Spectral gap of a quantum graph with twelve vertices and 20 wires

The wires are AC, CG, DL, EG, FI, FK, GH, HI, IJ, KL of length 1; AB, BD, CE, JK of length 2; AL, BG, CD, EF, EH, JL of length 4. The Hamiltonian is −d²/dx², with ψ continuous and outgoing slopes that add up to zero at each vertex, so λ₁ = 0. Bound the gap λ₂. Which wire's length matters most?

Bounds are rounded outwards (lower ones down, upper ones up). Percentages and ratios come from the printed bounds.

No single cut disconnects the graph, so rearrangement compares it with a ring of the same length 42: λ₂ ≥ π²/441 ≥ 0.0223.

From above, take ψ linear on each wire, with A = −7, B = −8, C = −5, D = −2, E = −2, F = 8, G = −3, H = 2, I = 7, J = 10, K = 8, L = 4.

wire | ℓ | ∫ψ′² | ∫ψ | ∫ψ²
AB | 2 | 1/2 | −15 | 338/3
AC | 1 | 4 | −6 | 109/3
AL | 4 | 121/4 | −6 | 148/3
BD | 2 | 18 | −10 | 56
BG | 4 | 25/4 | −22 | 388/3
CD | 4 | 9/4 | −14 | 52
CE | 2 | 9/2 | −7 | 26
CG | 1 | 4 | −4 | 49/3
DL | 1 | 36 | 1 | 4
EF | 4 | 25 | 12 | 208/3
EG | 1 | 1 | −5/2 | 19/3
EH | 4 | 4 | 0 | 16/3
FI | 1 | 1 | 15/2 | 169/3
FK | 1 | 0 | 8 | 64
GH | 1 | 25 | −1/2 | 7/3
HI | 1 | 25 | 9/2 | 67/3
IJ | 1 | 9 | 17/2 | 73
JK | 2 | 2 | 18 | 488/3
JL | 4 | 9 | 28 | 208
KL | 1 | 16 | 6 | 112/3
all | 42 | 891/4 | 13/2 | 1189

With its mean removed, λ₂ ≤ (891/4)/(1189 − (13/2)²/42) = 37422/199583 ≤ 0.1876.

On all such functions, ∫ψ′² − 0.18∫ψ² has the diagonal (1.33, 0.77, 2.27, 1.33, 1.34, 1.89, 2.83, 1.89, 2.82, 1.33, 2.26, 1.9) and the off-diagonals −1.03 for ℓ = 1, −0.56 for ℓ = 2 and −0.37 for ℓ = 4. Of its pivots 1.33, 0.534, 1.12, 0.136, −0.190, 2.61, 117, 1.97, 1.71, 0.710, 0.336, 0.293, one is negative, so these functions' gap exceeds 0.18. The rest of a general ψ vanishes at the vertices, adds its energy without a cross term, and costs at least π²/16. By Cauchy–Schwarz, 1/λ₂ ≤ 1/0.18 + 16/π², so λ₂ ≥ 0.1393. Dividing the wires into equal elements, the same two arguments give:

length | nodes | lower | upper | width/upper | time
1 | 34 | 0.1645 | 0.1674 | 1.7% | 3 ms
1/2 | 76 | 0.16491 | 0.16561 | 0.42% | 7 ms
1/4 | 160 | 0.16500 | 0.16518 | 0.11% | 20 ms
1/8 | 328 | 0.165027 | 0.165071 | 0.027% | 0.1 s

On a wire of length ℓ, a solution of energy k² is fixed by its end values, which allows an exact count. The number of levels below k² is Σ⌊kℓ/π⌋ plus the number of negative Gaussian pivots of the vertex matrix with diagonal Σ cot kℓ and off-diagonals −1/sin kℓ.

Here every kℓ is below π, so only the pivots count.

k | pivots, A to L | count
0.40624 | 3.22, 1.25, 2.61, −0.142, 11.9, 4.51, 45.0, 4.51, 4.05, 1.63, 0.342, 0.00094 | 1
0.40625 | 3.22, 1.25, 2.61, −0.143, 11.8, 4.51, 45.0, 4.51, 4.05, 1.63, 0.341, −0.0011 | 2

The count alone gives 0.1650309 ≤ λ₂ ≤ 0.1650391, and its lower bound is 7.4 times the first one.

Shortening a wire cannot lower λ₂. Here each in turn loses a length of 1/2.

wire | trial ψ at its vertices | new λ₂ ≥ | new λ₂ ≤ | change of midpoint
AL | −7, 4 | 0.16810 | 0.16811 | +1.9%
EF | −2, 8 | 0.16839 | 0.16840 | +2.0%
BD | −8, −2 | 0.16999 | 0.17000 | +3.0%
DL | −2, 4 | 0.17833 | 0.17834 | +8.1%
JL | 10, 4 | 0.17083 | 0.17084 | +3.5%
BG | −8, −3 | 0.16901 | 0.16902 | +2.4%
GH | −3, 2 | 0.17409 | 0.17410 | +5.5%
HI | 2, 7 | 0.17339 | 0.17340 | +5.1%
EH | −2, 2 | 0.16538 | 0.16539 | +0.21%
KL | 8, 4 | 0.17110 | 0.17111 | +3.7%
CD | −5, −2 | 0.16674 | 0.16675 | +1.0%
CE | −5, −2 | 0.16690 | 0.16691 | +1.1%
IJ | 7, 10 | 0.17119 | 0.17120 | +3.7%
AC | −7, −5 | 0.16716 | 0.16717 | +1.3%
CG | −5, −3 | 0.16746 | 0.16747 | +1.5%
JK | 10, 8 | 0.17040 | 0.17041 | +3.3%
AB | −7, −8 | 0.16823 | 0.16824 | +1.9%
EG | −2, −3 | 0.16604 | 0.16605 | +0.61%
FI | 8, 7 | 0.16811 | 0.16812 | +1.9%
FK | 8, 8 | 0.16829 | 0.16830 | +2.0%

Among these, the largest rise is 8.1%, for DL.